Gap of a frustration-free condensate with 4 modes

N bosons with annihilators a, b, c, d have the Hamiltonian H/N, where H = B₁†B₁ and
B₁ = ad − bc
Bound the least nonzero level Δ as N → ∞.

H is a sum of positive terms hᵢⱼ, one for each pair of particles. On monomials in the creation operators it acts by differentiation, and is an integer matrix. It conserves n(b) − n(c) and n(b) + n(d). Two particles: H = [[1,−1], [−1,1]] on ad,bc; and H = 0 on any other pair. So a pair term has norm 2.

Upper bounds. A condensate φ on which every B vanishes has zero energy. Move one boson to an eigenvector of the weighted sum of ∇B∇Bᵀ/|φ|². That state is an eigenstate of H/N up to an error of order 1/√N, so each nonzero eigenvalue x is at least Δ. For example, by amplitudes a:b:c:d,
1:0:0:0 has [[0,0,0,0], [0,0,0,0], [0,0,0,0], [0,0,0,1]], x³(x − 1) = 0, so Δ ≤ 1.
0:1:0:0 has [[0,0,0,0], [0,0,0,0], [0,0,1,0], [0,0,0,0]], x³(x − 1) = 0, so Δ ≤ 1.
0:0:1:0 has [[0,0,0,0], [0,1,0,0], [0,0,0,0], [0,0,0,0]], x³(x − 1) = 0, so Δ ≤ 1.
0:0:0:1 has [[1,0,0,0], [0,0,0,0], [0,0,0,0], [0,0,0,0]], x³(x − 1) = 0, so Δ ≤ 1.
0:1:0:1 has [[1,0,−1,0], [0,0,0,0], [−1,0,1,0], [0,0,0,0]]/2, x³(x − 1) = 0, so Δ ≤ 1.
0:0:1:1 has [[1,−1,0,0], [−1,1,0,0], [0,0,0,0], [0,0,0,0]]/2, x³(x − 1) = 0, so Δ ≤ 1.

Lower bounds. H² sums products of pair terms that coincide (≥ 0), share one particle (T) or are disjoint (R ≥ 0). If T + tR ≥ κH for n particles and some fixed t, averaging over the n-subsets of N particles gives T + tR(n − 3)/(N − 3) ≥ κH(N − 2)/(n − 2). For large N the left side is at most H², so Δ ≥ κ/(n − 2). For n = 3, κ is the least generalized eigenvalue away from the zero mode. On the class of connected states on which H acts, leaving out repeated spectra:
a²d,abc: H = [[2,−1], [−2,1]], T = [[2,−1], [−2,1]], κ = 1
So Δ ≥ 1.

Lower bounds on Δ as n grows. Knabe's version uses only the n-particle gap ε and the pair term's norm, and the other columns are κ/(n − 2):
n | largest matrix | gap ε of H ≥ | Knabe (ε − 2)/(n − 2) | t = 0 | t = 1 | t = 100 | seconds
3 | 2 | 3 | 1 | 1 | 1 | 1 | 0.03
4 | 3 | 4 | 1 | 1 | 1 | 1 | 0.07
5 | 3 | 5 | 1 | 1 | 1 | 1 | 0.1
7 | 4 | 7 | 1 | 1 | 1 | 1 | 0.3
10 | 6 | 10 | 1 | 1 | 1 | 1 | 0.5
15 | 8 | 15 | 1 | 1 | 1 | 1 | 1
25 | 13 | 25 | 1 | 1 | 1 | 1 | 4

So Δ = 1 exactly. A worst state (uncertified) at n = 25, t = 100 has mean composition 96:<1:<1:4%, against 100:0:0:0% for the nearest tied best condensate above.